Choosing operators to bound an electron attachment energy: two As–H σ bonds of arsine

Arsine (AsH₃, SMILES [AsH3]). Bond lengths in Å: As–H2, As–H3 1.50. We keep 4 electrons in 4 atom-centred combinations of RHF/def2-SVP orbitals, and freeze the other 32. They are 1 = sp(As→H2), 2 = s(H2), 3 = sp(As→H3), 4 = s(H3).

Let a_p and b_p remove an up and a down electron from orbital p, and E_pq = a_p†a_q + b_p†b_q. Then H = Σ h_pq E_pq + ½ Σ (pq|rs) (E_pq E_rs − δ_qr E_ps) is defined by these rounded integrals, with h_pq = h_qp and (pq|rs) = (qp|rs) = (rs|pq). Any others are set to zero. That can drop small repulsion integrals, apart from their mean field, which we add to h. With that and the rounding, this H is only a model of the active space. Energies are in millihartree.
h11 = −1394, h22 = −1456, h33 = −1394, h44 = −1457, h12 = −320, h13 = −131, h14 = −55, h23 = −55, h24 = 11, h34 = −320
(11|11) = 466, (11|22) = 383, (11|33) = 397, (11|44) = 293, (22|22) = 782, (22|33) = 293, (22|44) = 237, (33|33) = 466, (33|44) = 383, (44|44) = 782
(12|12) = 15, (13|13) = 43, (14|14) = 3, (23|23) = 3, (34|34) = 15
(11|12) = 21, (11|13) = 25, (11|23) = 2, (11|24) = −4, (22|12) = 26, (22|13) = 31, (22|23) = −2, (22|24) = −3, (33|13) = 25, (33|14) = 2, (33|24) = −4, (33|34) = 21, (44|13) = 31, (44|14) = −2, (44|24) = −3, (44|34) = 26
(12|13) = 7, (13|34) = 7

Let E₁ be the lowest energy of this finite-basis H for 4 electrons with total spin 0 (sector 1), and E₂ that for 5 electrons with total spin 1/2 (sector 2), in the same orbitals. To bound E₂ − E₁ we need both energies from both sides. ⟨H⟩ is linear in the moments γ_pq = ⟨E_pq⟩ and Γ(pq|rs) = ⟨E_pq E_rs⟩ − δ_qr γ_ps, the spin-free one- and two-electron reduced density matrices (RDMs). As H is real, we can take the state to be real, with γ_pq = γ_qp and Γ(pq|rs) = Γ(rs|pq) = Γ(qp|sr). Minimizing ⟨H⟩ over all values of the moments that meet a chosen set of necessary conditions is a semidefinite program, and gives a lower bound (the variational 2-RDM method, or bootstrap).

Our operators are the excitations E_pq, the triplet excitations M_pq = √6 b_p†a_q, the singlet pairs S_pq = b_q a_p + b_p a_q, the triplet pairs T_pq = √6 a_q a_p, the hole pairs S† and T†, and c_p = √2 a_p and c†. The square roots only clear fractions. Averaging a state over all directions of its spin leaves γ and Γ unchanged, so we always do so, for trial states too. Then γ and Γ determine the averages of our operators' products. Normal ordering gives
⟨S_pq†S_rs⟩ = Γ(pr|qs) + Γ(ps|qr)
For holes, add 2δ_pq w_rs + 2δ_rs w_pq − δ_ps w_rq − δ_rq w_ps to each Γ(pq|rs), where w = δ − γ.

The N-representability conditions that we impose are:
- Sum rules, two for the number of electrons and one for the total spin: in sector 1, Σ γ_pp = 4, Σ_r Γ(pq|rr) = 3γ_pq and Σ_r Γ(pr|rq) = 0, and in sector 2, Σ γ_pp = 5, Σ_r Γ(pq|rr) = 4γ_pq and Σ Γ(pq|qp) = −4.
- Box bounds: 0 ≤ γ_pp ≤ 2, 0 ≤ Γ(pp|qq) ≤ 4, and any other γ is within ±1 and Γ within ±2.
- ⟨A†A⟩ ≥ 0 for each single operator A above.
- The square O†O has ⟨O†O⟩ ≥ 0 for every real combination O of the operators in a chosen basis, so that their moment matrix ⟨A†B⟩ is positive semidefinite. It has a block for each type of operator, and the constant 1 counts as type E. Complete blocks give the P (S, T), Q (S†, T†) and G (E, M) conditions.

This H is small enough to diagonalize, so we do that first. To make a trial state for each sector, we take the main kets of its exact lowest state, and optimize and round their amplitudes. Each trial state, which we don't normalize, gives an upper bound. In its kets, pq creates the singlet pair a_p†b_q† + a_q†b_p†, pp creates a_p†b_p†, and a lone p creates a_p†.
ψ₁ = 100|12 34⟩ + 85|12 44⟩ + 84|22 34⟩ + 75|11 34⟩ + 75|12 33⟩ + 71|22 44⟩ + 67|11 44⟩ + 67|22 33⟩ + 56|11 33⟩ − 5|11 23⟩ − 5|11 24⟩ − 5|14 33⟩ − 5|24 33⟩ + 4|13 24⟩ − 2|11 22⟩ + 2|13 22⟩ + 2|13 44⟩ − 2|33 44⟩
Its energy is U₁ ≈ −4682.501, and its correlation energy, counted from the determinant of its most occupied natural orbitals, is 25. The orbitals hold 0.96, 1.04, 0.95 and 1.05 electrons.

ψ₂ = 50|11 34 2⟩ − 50|12 33 4⟩ + 47|11 44 2⟩ − 47|22 33 4⟩ + 43|12 44 3⟩ − 42|22 34 1⟩ + 40|22 44 3⟩ − 39|22 44 1⟩ + 35|11 33 2⟩ − 35|11 33 4⟩ + 30|11 44 3⟩ − 30|22 33 1⟩ + 2|11 22 4⟩ + 2|11 23 4⟩ − 2|13 22 4⟩ + 2|13 44 2⟩ − 2|14 33 2⟩ − 2|33 44 2⟩
Its energy is U₂ ≈ −4387.021, and its correlation energy, counted from the determinant of its most occupied natural orbitals, is 22. The orbitals hold 1.23, 1.26, 1.23 and 1.27 electrons, each rounded separately. We also solve each sector with complete blocks beforehand, and use those bounds and the exact energies to decide when to stop.

Each sector's gap is its U minus its lower bound, a gain is a rise of that bound, and the window on E₂ − E₁ is the sum of the two gaps. We use one basis for both sectors. We start with these operators in the basis:
Complete blocks: E, M
The bounds are then −4686.43 and −4403.26.

At each step we look for single operators or groups of up to three that would rule out either sector's minimizer, and shortlist them by cheap estimates that use the trial states. We try each candidate by solving both sectors again, and keep the one that narrows the window most per operator. Those that we show or work through are picked afterwards: the winner, the best for each sector alone, and a sample that favours the better ones. We give each with the lowest eigenvalue that its block would have at each sector's minimizer. It can gain only where that is negative. Choices are made before rounding, and ties or very near ties are broken arbitrarily. Gains, losses and computed bounds follow from the rounded gaps, so a very small gain or loss shows as zero. Moments, matrix entries, weights and other diagnostics are each rounded from unrounded values, so they can disagree in the last digits, or show as zero when small. Numbers are computed in floating point unless they are called proved. Proved bounds are rounded outwards, and their differences come from the printed numbers. By the minimizer we mean the optimal moments, taken near their analytic centre if they aren't unique.

The dual solution is a certificate: it writes ⟨H⟩ as the bound plus nonnegative terms, such as weighted squares. A term's slack is its value in ψ, so the slacks add up to the gap and show where the bound, or ψ, falls short. In a tight certificate, an operator's square can therefore have a large weight only if the operator nearly annihilates ψ. A certificate's split into squares isn't unique, so squares that we quote in different places can come from different splits.

Step 1. The gaps are 3.93 and 16.24. We try 15 candidates, and show 7.
Sector 2. Terms with most slack, taking at most one from each block: the square of E22 + 0.81 E11 + 0.36 E33 − 2.71 + … with weight 336 has 4.7; the square of M34 + 0.95 M44 − 0.91 M43 + 0.91 M12 + … with weight 12 has 2.6.
The minimizer in sector 1 has Γ(24|24) = −0.11 (0.00 in ψ₁; coefficient 0 in ⟨H⟩). For A = S44†, B = S34† and C = S22†,
⟨A†A⟩ = 4 − 4γ44 + 2Γ(44|44) = 0.695
⟨A†B⟩ = −2γ34 + 2Γ(34|44) = −0.917, ⟨B†B⟩ = 2 − γ33 − γ44 + Γ(33|44) + Γ(34|43) = 1.21
⟨A†C⟩ = 2Γ(24|24) = −0.21, ⟨B†C⟩ = 2Γ(23|24) = 0.01, ⟨C†C⟩ = 4 − 4γ22 + 2Γ(22|22) = 0.70
So O = A + 0.7B + 0.3C has ⟨O†O⟩ = −0.055, against 0.066 in ψ₁.
add | eigenvalue in sector 1 | in sector 2 | gain in sector 1 | in sector 2
S11, S12, S33 | −0.036 | 0.11 | 1.41 | 0.00
S33, S34, S44 | −0.00022 | −0.16 | 0.00 | 3.84
S12†, S22†, S44† | −0.036 | −0.077 | 1.50 | 3.47
S13†, S22†, S44† | 0.48 | −0.13 | 0.00 | 1.51
S22†, S34†, S44† | −0.036 | −0.077 | 1.51 | 3.48
T12, T34 | −0.00022 | 1.5 | 0.00 | 0.00
T14†, T23†, T34† | 0.0001 | −0.017 | 0.00 | 0.27
We keep S22†, S34† and S44†. The operator S34† + S44† puts an electron into the bonding combination of sp(As→H3) and s(H3), φ3 + φ4 (where φ_p is orbital p), which already holds 1.98 electrons. So its square averages to only 0.045 in ψ₂, against 0.58 for S34† alone. The new certificate in sector 2 has S34† in the square of S44† + 0.7 S34† + 0.04 S22†, with weight 131, and its cross terms with S34† supply −365 of the coefficient −640 of γ34 in ⟨H⟩.

Step 2. The gaps are 2.424 and 12.76. We try 15 candidates, and show 4.
The minimizer in sector 2 has Γ(22|22) = 0.652 (0.678 in ψ₂). For A = S22† and B = S12†,
⟨A†A⟩ = 4 − 4γ22 + 2Γ(22|22) = 0.229
⟨A†B⟩ = −2γ12 + 2Γ(12|22) = −0.398, ⟨B†B⟩ = 2 − γ11 − γ22 + Γ(11|22) + Γ(12|21) = 0.59
So O = A + 0.6B has ⟨O†O⟩ = −0.036, against 0.0077 in ψ₂.
add | eigenvalue 1 | eigenvalue 2 | gain 1 | gain 2
S11, S34, S44 | −0.015 | 0.074 | 0.692 | 0.00
S12† | −0.019 | −0.038 | 0.526 | 2.94
S13†, S33† | −0.0038 | −0.093 | 0.275 | 1.72
S23† | −0.0011 | −0.0039 | 0.100 | 0.06
We keep S12†, which puts a singlet pair into sp(As→H2) and s(H2). The operator S12† + S22† puts an electron into the bonding combination of sp(As→H2) and s(H2), φ1 + φ2, which already holds 1.98 electrons. So its square averages to only 0.048 in ψ₂, against 0.59 for S12† alone. The new certificate in sector 2 has S12† in the square of S22† + 0.71 S12† − 0.06 S34† + …, with weight 126, and its cross terms with S12† supply −358 of the coefficient −640 of γ12 in ⟨H⟩.

Step 3. The gaps are 1.898 and 9.82. We try 14 candidates, and show 7.
Sector 1. Slack in each block or other part of the certificate, leaving out any that rounds to zero: E 0.82, M 0.54, S† 0.54.
The minimizer in sector 2 has Γ(33|34) = 0.50 (0.46 in ψ₂; coefficient 42 in ⟨H⟩, counting every term with this moment), Γ(34|34) = 0.16 (0.20 in ψ₂; coefficient 15 in ⟨H⟩), Γ(33|33) = 0.66 (0.73 in ψ₂), Γ(33|44) = 1.28, Γ(34|43) = −0.22, Γ(34|44) = 0.54 and Γ(44|44) = 0.66. For O = S34 − 0.6 S33 − 0.6 S44,
⟨O†O⟩ = [Γ(33|44) + Γ(34|43)] + 0.72Γ(33|33) + 0.72Γ(44|44) − 2.4Γ(33|34) − 2.4Γ(34|44) + 1.44Γ(34|34) = 1.06 + 0.48 + 0.48 − 1.20 − 1.30 + 0.23 = −0.25, against 0.035 in ψ₂.
add | eigenvalue 1 | eigenvalue 2 | gain 1 | gain 2
S11, S33, S34 | −0.0025 | 0.15 | 0.070 | 0.00
S33, S34, S44 | 0.0002 | −0.15 | 0.000 | 3.78
S11† | −0.016 | −0.038 | 0.314 | 0.88
S11†, S33† | −0.026 | −0.045 | 0.680 | 1.45
S13† | −0.0029 | −0.027 | 0.368 | 0.41
S23† | −0.0026 | −0.0063 | 0.304 | 0.21
S24† | −0.0027 | −0.010 | 0.302 | 0.26
We keep S33, S34 and S44. The new certificate in sector 2 has S33 in the square of S34 − 0.66 S44 − 0.47 S33, with weight 33.

Step 4. The gaps are 1.898 and 6.04. We try 20 candidates, and show 9.
Sector 1. Terms with most slack: the square of E13 + E31 + 0.45 E41 + 0.45 E23 + … with weight 22 has 0.47; the square of S44† + 0.96 S22† + 0.71 S34† + 0.68 S12† with weight 40 has 0.37; the square of M22 + 0.84 M11 + 0.33 M12 − 0.28 M34 + … with weight 32 has 0.17.
The minimizer in sector 2 has Γ(33|33) = 0.70 (0.73 in ψ₂) and Γ(33|34) = 0.445 (0.457 in ψ₂; coefficient 42 in ⟨H⟩). For A = S33† and B = S34†,
⟨A†A⟩ = 4 − 4γ33 + 2Γ(33|33) = 0.481
⟨A†B⟩ = −2γ34 + 2Γ(33|34) = −0.564, ⟨B†B⟩ = 2 − γ33 − γ44 + Γ(33|44) + Γ(34|43) = 0.607
So O = A + 0.9B has ⟨O†O⟩ = −0.043, against 0.0025 in ψ₂.
add | eigenvalue 1 | eigenvalue 2 | gain 1 | gain 2
S12 | −0.0017 | −0.000040 | 0.148 | 0.00
S12, S22 | −0.021 | −0.0014 | 0.439 | 0.04
S22 | −0.0046 | −0.00056 | 0.330 | 0.02
S11†, S13†, S24† | −0.016 | −0.11 | 0.499 | 2.24
S13† | −0.0029 | −0.071 | 0.368 | 1.67
S13†, S24†, S33† | −0.016 | −0.11 | 0.498 | 3.28
S24† | −0.0027 | −0.053 | 0.302 | 1.03
S33† | −0.016 | −0.034 | 0.312 | 1.00
T13†, T34† | 0.0009 | −0.0091 | 0.000 | 0.63
We keep S13†, which puts a singlet pair into sp(As→H2) and sp(As→H3). To see why S13† and S44† go together, note that S13†|12 44 3⟩ = 0.5 S44†|11 33 2⟩ and S13†|13 44 2⟩ = −S44†|11 33 2⟩. In ψ₂, |12 44 3⟩, |13 44 2⟩ and |11 33 2⟩ have amplitudes 43, 2 and 35, so they cancel in S13† − 0.56 S44†. Its square averages to 0.11 in ψ₂, against 0.21 for S13† alone. The new certificate in sector 2 has S13† in the square of S13† − 0.79 S44† − 0.7 S22† − 0.13 S34† + …, with weight 20.

Step 5. The gaps are 1.530 and 4.37. We try 18 candidates, and show 10.
The minimizer in sector 2 has Γ(33|33) = 0.70 (0.73 in ψ₂) and Γ(33|34) = 0.445 (0.457 in ψ₂; coefficient 42 in ⟨H⟩). For A = S33† and B = S34†,
⟨A†A⟩ = 4 − 4γ33 + 2Γ(33|33) = 0.492
⟨A†B⟩ = −2γ34 + 2Γ(33|34) = −0.567, ⟨B†B⟩ = 2 − γ33 − γ44 + Γ(33|44) + Γ(34|43) = 0.604
So O = A + 0.9B has ⟨O†O⟩ = −0.039, against 0.0025 in ψ₂.
add | eigenvalue 1 | eigenvalue 2 | gain 1 | gain 2
S11, S12 | −0.020 | −0.011 | 0.116 | 0.32
S11, S12, S13 | −0.022 | −0.013 | 0.210 | 0.41
S12 | −0.00052 | −0.00020 | 0.019 | 0.01
S23 | 0.0004 | −0.00026 | 0.000 | 0.01
S24 | 0.0004 | −0.0013 | 0.000 | 0.07
S11† | −0.013 | −0.022 | 0.130 | 0.33
S11†, S33† | −0.021 | −0.055 | 0.348 | 2.11
S33† | −0.013 | −0.053 | 0.129 | 1.49
T13†, T34† | 0.0009 | −0.0058 | 0.000 | 0.39
T24†, T34† | 0.0019 | −0.0071 | 0.000 | 0.47
We keep S33†, which puts a singlet pair into sp(As→H3). The operator S33† + S34† puts an electron into the bonding combination of sp(As→H3) and s(H3), φ3 + φ4, which already holds 1.98 electrons. So its square averages to only 0.0018 in ψ₂, against 0.53 for S33† alone. The new certificate in sector 2 has S33† in the square of S33† − 0.54 S44† + 0.49 S34† − 0.2 S13† + …, with weight 48.

Step 6. The gaps are 1.401 and 2.882. We try 19 candidates, and show 9.
The minimizer in sector 2 has Γ(13|33) = −0.113 (−0.135 in ψ₂; coefficient 50 in ⟨H⟩) and Γ(13|13) = −0.047 (−0.013 in ψ₂; coefficient 43 in ⟨H⟩). For A = S13†, B = S11† and C = S33†,
⟨A†A⟩ = 2 − γ11 − γ33 + Γ(11|33) + Γ(13|31) = 0.189
⟨A†B⟩ = −2γ13 + 2Γ(11|13) = 0.208, ⟨B†B⟩ = 4 − 4γ11 + 2Γ(11|11) = 0.54
⟨A†C⟩ = −2γ13 + 2Γ(13|33) = 0.224, ⟨B†C⟩ = 2Γ(13|13) = −0.095, ⟨C†C⟩ = 4 − 4γ33 + 2Γ(33|33) = 0.54
So O = A − 0.5B − 0.5C has ⟨O†O⟩ = −0.021, against 0.0031 in ψ₂.
add | eigenvalue 1 | eigenvalue 2 | gain 1 | gain 2
S11 | −0.0022 | −0.0054 | 0.090 | 0.193
S11, S12, S13 | −0.016 | −0.0086 | 0.163 | 0.309
S22 | −0.0011 | −0.000010 | 0.087 | 0.000
S24 | 0.0007 | −0.0012 | 0.000 | 0.071
S11† | −0.015 | −0.027 | 0.219 | 0.619
S14† | −0.00055 | −0.011 | 0.028 | 0.319
S24† | −0.000007 | −0.0037 | 0.001 | 0.122
T12, T34 | −0.0045 | 1.5 | 0.034 | 0.000
T12†, T24† | 0.0019 | −0.0047 | 0.000 | 0.235
We keep S11†, which puts a singlet pair into sp(As→H2). Note that S22†|11 33 4⟩ = S11†|22 33 4⟩. These kets have amplitudes −35 and −47 in ψ₂, so they cancel in S22† − 0.74 S11†. Its square averages to 0.0003 in ψ₂, against 0.30 for S22† alone. The new certificate in sector 2 has S11† in the square of S22† + 0.81 S13† − 0.72 S11† − 0.57 S33† + …, with weight 32.

Step 7. The gaps are 1.182 and 2.263. We try 16 candidates, and show 8.
Sector 1. Slack by part: E 0.54, M 0.47, S† 0.17.
Sector 1. Terms with most slack: the square of E11 + 0.99 E33 + 0.73 E31 − 2.03 + … with weight 21 has 0.32; the square of M43 − 0.94 M11 − 0.94 M21 − 0.7 M22 + … with weight 24 has 0.27.
Sector 2. Slack by part: single operators 0.21, E 0.70, M 0.88, S 0.31, S† 0.16.
The minimizer in sector 2 has Γ(12|42) = −0.094 (−0.084 in ψ₂; coefficient 0 in ⟨H⟩) and γ14 = 0.248 (0.240 in ψ₂; coefficient −110 in ⟨H⟩). For A = S14†, B = S44† and C = S22†,
⟨A†A⟩ = 2 − γ11 − γ44 + Γ(11|44) + Γ(14|41) = 0.270
⟨A†B⟩ = −2γ14 + 2Γ(14|44) = −0.224, ⟨B†B⟩ = 4 − 4γ44 + 2Γ(44|44) = 0.288
⟨A†C⟩ = 2Γ(12|42) = −0.187, ⟨B†C⟩ = 2Γ(24|24) = −0.001, ⟨C†C⟩ = 4 − 4γ22 + 2Γ(22|22) = 0.291
So O = A + 0.7B + 0.6C has ⟨O†O⟩ = −0.023, against 0.0085 in ψ₂.
add | eigenvalue 1 | eigenvalue 2 | gain 1 | gain 2
S11 | −0.0017 | −0.0024 | 0.147 | 0.122
S11, S12 | −0.021 | −0.0051 | 0.256 | 0.211
S22 | −0.0010 | −0.000037 | 0.061 | 0.003
S23 | 0.0002 | −0.00026 | 0.000 | 0.016
S14† | −0.00010 | −0.017 | 0.008 | 0.328
S14†, S23† | −0.00013 | −0.027 | 0.014 | 0.484
T13†, T34† | 0.0009 | −0.0049 | 0.000 | 0.350
T14†, T34† | 0.0011 | −0.0049 | 0.000 | 0.357
We keep S14†, which puts a singlet pair into sp(As→H2) and s(H3). The operator S14† + S13† puts an electron into the bonding combination of s(H3) and sp(As→H3), φ4 + φ3, which already holds 1.98 electrons. So its square averages to only 0.0066 in ψ₂, against 0.25 for S14† alone. The new certificate in sector 2 has S14† in the square of S44† + 0.86 S13† − 0.53 S33† + 0.45 S14† − 0.42 S11† + …, with weight 33, and its cross terms with S14† supply −35 of the coefficient −110 of γ14 in ⟨H⟩.

Step 8. The gaps are 1.174 and 1.935. We try 15 candidates, and show 9.
The minimizer in sector 2 has Γ(11|33) = 1.373 (1.396 in ψ₂) and Γ(12|33) = 0.979 (0.992 in ψ₂; coefficient 0 in ⟨H⟩). For A = S13† and B = S23†,
⟨A†A⟩ = 2 − γ11 − γ33 + Γ(11|33) + Γ(13|31) = 0.201
⟨A†B⟩ = −γ12 + Γ(12|33) + Γ(13|32) = −0.2329, ⟨B†B⟩ = 2 − γ22 − γ33 + Γ(22|33) + Γ(23|32) = 0.258
So O = A + 0.9B has ⟨O†O⟩ = −0.0092, against 0.0059 in ψ₂.
add | eigenvalue 1 | eigenvalue 2 | gain 1 | gain 2
S11 | −0.0017 | −0.0019 | 0.146 | 0.104
S11, S12 | −0.020 | −0.0035 | 0.258 | 0.161
S11, S12, S13 | −0.022 | −0.0042 | 0.300 | 0.195
S14 | 0.0005 | −0.00041 | 0.000 | 0.026
S24 | 0.0004 | −0.0011 | 0.000 | 0.071
S23† | −0.000095 | −0.010 | 0.006 | 0.156
T13†, T34† | 0.0009 | −0.0045 | 0.000 | 0.331
T14†, T34† | 0.0011 | −0.0043 | 0.000 | 0.341
T24†, T34† | 0.0016 | −0.0036 | 0.000 | 0.276
We keep S11, which takes a singlet pair from sp(As→H2).

Step 9. The gaps are 1.028 and 1.831. We try 15 candidates, and show 9.
Sector 2. Terms with most slack: the square of S34 − 0.64 S44 − 0.46 S33 − 0.03 S11 with weight 50 has 0.30; the square of E22 + 0.44 E11 + 0.38 E33 − 2.21 + … with weight 133 has 0.29; the square of M34 + 0.92 M44 + 0.33 M12 + 0.27 M22 + … with weight 38 has 0.28.
The minimizer in sector 2 has Γ(12|21) = −0.211 (−0.202 in ψ₂; coefficient 15 in ⟨H⟩) and Γ(12|22) = 0.5274 (0.5253 in ψ₂; coefficient 52 in ⟨H⟩). For A = S12, B = S22, C = S11 and D = S33,
⟨A†A⟩ = Γ(11|22) + Γ(12|21) = 1.0786
⟨A†B⟩ = 2Γ(12|22) = 1.0548, ⟨B†B⟩ = 2Γ(22|22) = 1.374
⟨A†C⟩ = 2Γ(11|12) = 0.9097, ⟨B†C⟩ = 2Γ(12|12) = 0.3968, ⟨C†C⟩ = 2Γ(11|11) = 1.456
⟨A†D⟩ = 2Γ(13|23) = 0.025, ⟨B†D⟩ = 2Γ(23|23) = −0.019, ⟨C†D⟩ = 2Γ(13|13) = −0.05, ⟨D†D⟩ = 2Γ(33|33) = 1.45
So O = A − 0.64B − 0.45C − 0.04D has ⟨O†O⟩ = −0.0065, against 0.0062 in ψ₂.
add | eigenvalue 1 | eigenvalue 2 | gain 1 | gain 2
S12 | −0.016 | −0.0010 | 0.112 | 0.057
S12, S22 | −0.018 | −0.016 | 0.155 | 0.225
S14 | −0.00012 | −0.000067 | 0.009 | 0.004
S23 | −0.00016 | −0.00033 | 0.010 | 0.021
S24† | −0.00016 | −0.0018 | 0.003 | 0.070
T12, T34 | −0.0030 | 1.5 | 0.043 | 0.000
T12†, T34† | −0.0030 | −0.0010 | 0.043 | 0.001
T13†, T34† | 0.0007 | −0.0046 | 0.000 | 0.317
T14†, T34† | 0.0009 | −0.0044 | 0.000 | 0.333
We keep S12 and S22. Note that S12|12 33 4⟩ = S22|22 33 4⟩ and S12|14 33 2⟩ = −0.5 S22|22 33 4⟩. In ψ₂, |12 33 4⟩, |14 33 2⟩ and |22 33 4⟩ have amplitudes −50, −2 and −47, so they cancel in S12 − S22. Its square averages to 0.34 in ψ₂, against 1.1 for S12 alone. The new certificate in sector 2 has S22 in the square of S12 − 0.63 S22 + 0.53 S34 − 0.47 S11 + …, with weight 14.

Step 10. The gaps are 0.873 and 1.606. We try 13 candidates, and show 6.
Sector 1. Slack by part: E 0.33, M 0.35, S 0.12, S† 0.07.
Sector 2. Slack by part: single operators 0.17, E 0.71, M 0.43, S 0.19, S† 0.11.
The minimizer in sector 2 has Γ(11|33) = 1.371 (1.396 in ψ₂) and Γ(12|33) = 0.982 (0.992 in ψ₂; coefficient 0 in ⟨H⟩). For A = S13†, B = S23† and C = S22†,
⟨A†A⟩ = 2 − γ11 − γ33 + Γ(11|33) + Γ(13|31) = 0.201
⟨A†B⟩ = −γ12 + Γ(12|33) + Γ(13|32) = −0.2336, ⟨B†B⟩ = 2 − γ22 − γ33 + Γ(22|33) + Γ(23|32) = 0.263
⟨A†C⟩ = 2Γ(12|32) = 0.171, ⟨B†C⟩ = −2γ23 + 2Γ(22|23) = −0.220, ⟨C†C⟩ = 4 − 4γ22 + 2Γ(22|22) = 0.29
So O = A + B + 0.2C has ⟨O†O⟩ = −0.011, against 0.0056 in ψ₂.
add | eigenvalue 1 | eigenvalue 2 | gain 1 | gain 2
S14 | −0.00045 | −0.00069 | 0.005 | 0.022
S23† | −0.00018 | −0.0082 | 0.003 | 0.143
S23†, S24† | −0.00069 | −0.0091 | 0.009 | 0.186
T12, T34 | −0.0032 | 1.5 | 0.064 | 0.000
T12†, T24† | 0.0014 | −0.0025 | 0.000 | 0.174
T14†, T34† | 0.0010 | −0.0025 | 0.000 | 0.183
We keep S23†, which puts a singlet pair into s(H2) and sp(As→H3). The operator S23† + S13† puts an electron into the bonding combination of s(H2) and sp(As→H2), φ2 + φ1, which already holds 1.98 electrons. So its square averages to only 0.0083 in ψ₂, against 0.26 for S23† alone. The new certificate in sector 2 has S23† in the square of S22† + 0.52 S13† + 0.47 S12† − 0.2 S33† + 0.15 S23† + …, with weight 100, and its cross terms with S23† supply −48 of the coefficient −110 of γ23 in ⟨H⟩.

With 15 operators added, the gaps are 0.870 and 1.463. We stop here, because little is left to gain in this way. Complete blocks would leave 0.787 and 0.936.

The sum-of-squares certificate for the conditions that we chose, rounded to rational numbers and verified in exact arithmetic, proves E₁ ≥ −4683.371. These are some of its main squares:
weight | operator | slack
379 | E11 + 0.75 E22 + 0.21 E33 − 1.96 + … | 0.19
130 | M11 + 0.56 M44 + 0.44 M22 − 0.36 M12 + … | 0.15
49 | M21 − 0.71 M22 − 0.49 M44 − 0.32 M34 + … | 0.06
22 | M12 + M34 + 0.83 M22 + 0.83 M44 + … | 0.04

The sum-of-squares certificate for the conditions that we chose, rounded to rational numbers and verified in exact arithmetic, proves E₂ ≥ −4388.485. These are some of its main squares:
weight | operator | slack
182 | S22† + 0.59 S12† − 0.11 S11† + 0.08 S23† + … | 0.03
130 | E22 + 0.6 E11 + 0.4 E33 − 2.49 + … | 0.36
64 | M12 + 0.9 M22 − 0.22 M11 − 0.21 M21 + … | 0.14
64 | M34 + 0.9 M44 − 0.22 M33 − 0.21 M43 + … | 0.14

With the trial states, we have proved −4683.371 ≤ E₁ ≤ −4682.501 and −4388.485 ≤ E₂ ≤ −4387.020, and so 294.016 ≤ E₂ − E₁ ≤ 296.351. In particular, sector 1 is the lower. This holds for this rounded H, and is not a bound for the real molecule. Our earlier diagonalization gave E₂ − E₁ ≈ 295.526.